The best order of 7 unequal parallel dipoles in a linear harmonic trap

7 classical particles move on the x axis: 4 of kind A (moment q = 1, trap energy 0.5x² − 0.1x), 2 of kind B (moment q = 3, trap energy 1.5x² + 0.3x) and 1 of kind C (moment q = 4, trap energy 2x² + 0.4x). A pair at distance r adds qq′/r³. Find the order in the ground state, and enclose its energy E₀.

Bounds, including the cost of other orders, are rounded outwards (lower ones down, upper ones up), and the closest rival's energy down and its slack up. Percentages come from the printed bounds.

In a fixed order each pair energy is convex in x′ − x, so it lies above its tangent at trial positions, a constant force 3qq′/r⁴. The particles then decouple. With G the net force on one from the others and the linear term, minimizing kx²/2 − Gx, where k = q, gives E ≥ E_trial − Σ (kx − G)²/(2k) for that whole order. Take ABCBAAA at −3.296, −1.996, −0.554, 0.826, 1.898, 2.771, 3.753. For each later particle, a row gives the distance, the pair energy and the force on that particle.
A₁ | 1.3, 1.365498, 3.1512 | 2.742, 0.194025, 0.2123 | 4.122, 0.042835, 0.0312 | 5.194, 0.007137, 0.0041 | 6.067, 0.004478, 0.0022 | 7.049, 0.002855, 0.0012
B₂ | 1.442, 4.002077, 8.3261 | 2.822, 0.400471, 0.4257 | 3.894, 0.050808, 0.0391 | 4.767, 0.027694, 0.0174 | 5.749, 0.015789, 0.0082
C₃ | 1.38, 4.566085, 9.9263 | 2.452, 0.27133, 0.332 | 3.325, 0.108814, 0.0982 | 4.307, 0.050065, 0.0349
B₄ | 1.072, 2.435213, 6.815 | 1.945, 0.40772, 0.6289 | 2.927, 0.119634, 0.1226
A₅ | 0.873, 1.502994, 5.1649 | 1.855, 0.156664, 0.2534
A₆ | 0.982, 1.056004, 3.2261
particle | G | kx | slack
A₁ | −3.3022 | −3.296 | 1.92×10⁻⁵
B₂ | −5.9653 | −5.988 | 8.59×10⁻⁵
C₃ | −2.253 | −2.216 | 0.000171
B₄ | 2.5167 | 2.478 | 0.000250
A₅ | 1.8719 | 1.898 | 0.000341
A₆ | 2.7855 | 2.771 | 0.000105
A₇ | 3.7464 | 3.753 | 2.18×10⁻⁵
The rows' pair energies sum to 1.616828 + 4.496839 + 4.996294 + 2.962567 + 1.659658 + 1.056004, and the trap adds 24.642805. The minimum for ABCBAAA is therefore in [41.43000, 41.43100].

trial for ABCBAAA | lower | upper | gap/E₀
equal spacing 1.2 from −3.1, matched to the equilibrium | 0.6 | 45 | 107%
equilibrium rounded to 0.1 | 40.73 | 41.49 | 1.8%
equilibrium rounded to 0.01 | 41.412 | 41.433 | 0.051%
equilibrium rounded to 0.001 | 41.43000 | 41.43100 | 0.0024%

The closest rival, ABBCAAA, taken at −3.338, −2.042, −0.7, 0.679, 1.834, 2.714, 3.7, has the unbalanced forces 0.008, −0.031, 0.047, −0.045, 0.021, 0.0003, −0.001, so it can't go below its energy less its slack, 41.43445 − 0.00104 = 41.43341. Certifying all 105 orders at their equilibria, in interval arithmetic, took 0.1 s. The table has the lowest 14 and the highest two.
rank | order | spacings | E, at least
1 | ABCBAAA | 1.30, 1.44, 1.38, 1.07, 0.87, 0.98 | 41.430971
2 | ABBCAAA | 1.30, 1.34, 1.38, 1.16, 0.88, 0.99 | 41.43442
3 | AABCBAA | 0.99, 1.13, 1.40, 1.40, 1.16, 1.01 | 41.4986
4 | AACBBAA | 1.00, 1.22, 1.38, 1.31, 1.15, 1.00 | 41.804
5 | AABBCAA | 0.99, 1.13, 1.30, 1.38, 1.25, 1.01 | 41.887
6 | ACBBAAA | 1.40, 1.41, 1.28, 1.07, 0.87, 0.98 | 42.144
7 | ABCABAA | 1.30, 1.43, 1.08, 1.02, 1.14, 1.00 | 42.391
8 | ABACBAA | 1.28, 1.05, 1.09, 1.39, 1.15, 1.00 | 42.422
9 | ABBACAA | 1.29, 1.33, 1.00, 1.08, 1.24, 1.01 | 42.86
10 | ABABCAA | 1.28, 1.04, 1.01, 1.37, 1.24, 1.01 | 42.94
11 | BBCAAAA | 1.41, 1.38, 1.10, 0.81, 0.86, 0.97 | 42.99
12 | AABCABA | 0.99, 1.13, 1.39, 1.10, 1.04, 1.31 | 43.11
13 | BACBAAA | 1.10, 1.12, 1.37, 1.07, 0.87, 0.98 | 43.11
14 | ACBABAA | 1.39, 1.39, 1.00, 1.01, 1.14, 0.99 | 43.24
104 | BAAAABC | 1.03, 0.76, 0.73, 0.73, 0.94, 1.40 | 53.90
105 | CAAAABB | 1.08, 0.74, 0.72, 0.72, 0.95, 1.35 | 54.12
The first equilibrium's energy is at most 41.430972. So 41.430971 ≤ E₀ ≤ 41.430972, and the ground state is ABCBAAA. Any other order costs at least 0.0034 more, about 0.0082% of E₀.